When does the finite-range well 2 − r⁴ first bind in the s wave? Pointwise and averaged bounds

Take H = −∇² − g v(r) (ħ = 1, mass ½) in the continuum in three dimensions, with v(r) = 2 − r⁴ for r < 1 and v = 0 beyond. Bound states with ℓ = 0 appear at g = g₁, g₂, …. Write the radial function at zero energy as f, and bound g₁ by iterating from f₀ = 1. Compare the start 1 − r²/3, and the case of ℓ = 1.

Bounds are rounded outwards (lower ones down, upper ones up), and Temple's parameter ρ is rounded down. Errors and gaps come from the printed numbers.

Let h = Gf be the bounded solution of −h″ − 2h′/r = v f on r ≤ 1 with h′(1) = −h(1), which joins on to the radial function 1/r outside. G has a positive kernel and eigenvalues 1/gⱼ, so g₁ lies between the extremes of f/Gf for any positive f (Collatz–Wielandt). Put fₙ₊₁ = Gfₙ.

v f₀ = 2 − r⁴
f₁ = 5/6 − r²/3 + r⁶/42
f₀/f₁ has its minimum 1/(5/6) = 6/5 = 1.2 at r = 0, and has its maximum 1/(11/21) = 21/11 ≈ 1.9091 at r = 1. Indeed f₀ − (6/5)f₁ = r²(14 − r⁴)/35 ≥ 0.
v f₁ = 5/3 − 2r²/3 − 5r⁴/6 + 8r⁶/21 − r¹⁰/42
f₂ = 289/504 − 5r²/18 + r⁴/30 + 5r⁶/252 − r⁸/189 + r¹²/6552
f₁/f₂ has its minimum (5/6)/(289/504) = 420/289 ≈ 1.4533 at r = 0, and has its maximum (11/21)/(4222/12285) = 6435/4222 ≈ 1.5242 at r = 1. Indeed f₁ − (420/289)f₂ = r²(33306 − 22932r² − 2379r⁴ + 3640r⁶ − 105r¹⁰)/473382 ≥ 0.
v f₂ = 289/252 − 5r²/9 − 1277r⁴/2520 + 20r⁶/63 − 83r⁸/1890 − 5r¹⁰/252 + 55r¹²/9828 − r¹⁶/6552
f₃ = 7927259/20638800 − 289r²/1512 + r⁴/36 + 1277r⁶/105840 − 5r⁸/1134 + 83r¹⁰/207900 + 5r¹²/39312 − 11r¹⁴/412776 + r¹⁸/2240784
f₂/f₃ has its minimum (289/504)/(7927259/20638800) = 11834550/7927259 ≈ 1.4929 at r = 0, and has its maximum (4222/12285)/(2468315/10783773) = 18530358/12341575 ≈ 1.5015 at r = 1.

G is symmetric, so aᵢ₊ⱼ = ∫₀¹ r² v fᵢ fⱼ dr depends only on i + j, and each aₖ/aₖ₊₁ is a Rayleigh quotient above g₁.
a₀ = 2/3 − 1/7 = 11/21 ≈ 0.5238095
a₁ = 5/9 − 2/15 − 5/42 + 8/189 − 1/546 = 4222/12285 ≈ 0.3436711, a₀/a₁ = 6435/4222 ≈ 1.524159
a₂ = 289/756 − 1/9 − 1277/17640 + 20/567 − 83/20790 − 5/3276 + 11/29484 − 1/124488 = 2468315/10783773 ≈ 0.2288916, a₁/a₂ = 18530358/12341575 ≈ 1.501458
a₃ ≈ 0.1526781, a₂/a₃ ≈ 1.499178
a₄ ≈ 0.1018585, a₃/a₄ ≈ 1.498924

Temple's inequality needs a number ρ ≤ g₂. Here Tr G = ∫₀¹ r v dr = 5/6 ≈ 0.83333, so g₁ ≤ a₁/a₂ ≤ 1.502 gives g₂ ≥ 1/(5/6 − 1/1.502) ≥ 5.96. With ρ = 5.96, g₁ ≥ (ρaₖ₊₁ − aₖ)/(ρaₖ₊₂ − aₖ₊₁) if the numerator is positive, and k = 0 gives about 1.52447/1.02052. The row for fₙ gives the extremes of fₙ₋₁/fₙ, and then Temple's lower and Rayleigh's upper bound from the unrounded moments up to a₂ₙ, each pair with its relative gap.

iterate | least ratio | greatest | gap/g₁ | Temple | Rayleigh | gap/g₁
f₁ | 1.20 | 1.91 | 47% | 1.4938 | 1.5015 | 0.51%
f₂ | 1.453 | 1.525 | 4.8% | 1.498837 | 1.498924 | 0.0058%
f₃ | 1.4928 | 1.5015 | 0.58% | 1.49888965 | 1.49889081 | 0.000077%

A validated node count gives 1.498890353 < g₁ < 1.498890355, and g₂ ≈ 12.82. Measured from the middle of that interval, the last step divided the least ratio's error by 7.5 and Rayleigh's by 74. Knowing g₂ ≥ 12.8 would raise Temple's bound at f₂ to 1.49888975, and cut its error from 0.0036% to 0.000040%.

Starting instead from f₀ = 1 − r²/3:
v f₀ = 2 − 2r²/3 − r⁴ + r⁶/3
f₁ = 17/24 − r²/3 + r⁴/30 + r⁶/42 − r⁸/216
f₀/f₁ has its minimum 1/(17/24) = 24/17 ≈ 1.4118 at r = 0, and has its maximum (2/3)/(404/945) = 315/202 ≈ 1.5594 at r = 1. Indeed f₀ − (24/17)f₁ = r²(735 − 252r² − 180r⁴ + 35r⁶)/5355 ≥ 0.
v f₁ = 17/12 − 2r²/3 − 77r⁴/120 + 8r⁶/21 − 23r⁸/540 − r¹⁰/42 + r¹²/216
f₂ = 667/1400 − 17r²/72 + r⁴/30 + 11r⁶/720 − r⁸/189 + 23r¹⁰/59400 + r¹²/6552 − r¹⁴/45360
f₁/f₂ has its minimum (17/24)/(667/1400) = 2975/2001 ≈ 1.4868 at r = 0, and has its maximum (404/945)/(115198/405405) = 86658/57599 ≈ 1.5045 at r = 1. Indeed f₁ − (2975/2001)f₂ = r²(229819590 − 210594384r² + 14214915r⁴ + 42011970r⁶ − 7472010r⁸ − 2945250r¹⁰ + 425425r¹²)/12979446480 ≥ 0.
a₀ = 2/3 − 4/15 − 1/9 + 2/27 − 1/99 = 524/1485 ≈ 0.3528620
a₁ = 77192/328185 ≈ 0.2352088, a₀/a₁ = 28951/19298 ≈ 1.500207
a₂ ≈ 0.1569064, a₁/a₂ ≈ 1.499039
So a₁/a₂ gives g₁ ≤ 1.49904, an error of 0.010% instead of 0.17%, and f₁/f₂ lies between 1.486 and 1.5046, a gap of 1.2% instead of 4.8%.

For ℓ = 1, the radial function is r f, −h″ − 4h′/r = v f with h′(1) = −3h(1), and aᵢ₊ⱼ = ∫₀¹ r⁴ v fᵢ fⱼ dr. From f₀ = 1:
v f₀ = 2 − r⁴
f₁ = 5/18 − r²/5 + r⁶/54
f₀/f₁ has its minimum 1/(5/18) = 18/5 = 3.6 at r = 0, and has its maximum 1/(13/135) = 135/13 ≈ 10.385 at r = 1. Indeed f₀ − (18/5)f₁ = r²(54 − 5r⁴)/75 ≥ 0.
v f₁ = 5/9 − 2r²/5 − 5r⁴/18 + 32r⁶/135 − r¹⁰/54
f₂ = 517/9720 − r²/18 + r⁴/70 + 5r⁶/972 − 4r⁸/1485 + r¹²/9720
f₁/f₂ has its minimum (5/18)/(517/9720) = 2700/517 ≈ 5.2224 at r = 0, and has its maximum (13/135)/(1354/93555) = 9009/1354 ≈ 6.6536 at r = 1. Indeed f₁ − (2700/517)f₂ = r²(968814 − 801900r² − 89705r⁴ + 151200r⁶ − 5775r¹⁰)/10748430 ≥ 0.
a₀ = 2/5 − 1/9 = 13/45 ≈ 0.2888889
a₁ = 1/9 − 2/35 − 5/162 + 32/1485 − 1/810 = 1354/31185 ≈ 0.04341831, a₀/a₁ = 9009/1354 ≈ 6.653619
a₂ = 6478019/930404475 ≈ 0.006962584, a₁/a₂ = 40396590/6478019 ≈ 6.235948
a₃ ≈ 0.0011323123, a₂/a₃ ≈ 6.148996
a₄ ≈ 0.00018477961, a₃/a₄ ≈ 6.127907
Tr G = 5/18 ≈ 0.27778 and g₁ ≤ a₁/a₂ ≤ 6.236 allow ρ = 8.51. Temple's quotient at f₂ is about 0.00267339/0.000440162, so the moments give 6.073 ≤ g₁ ≤ 6.1280, while f₁/f₂ lies between 5.22 and 6.66. These gaps are 0.90% and 24% of the node count's g₁ ≈ 6.121.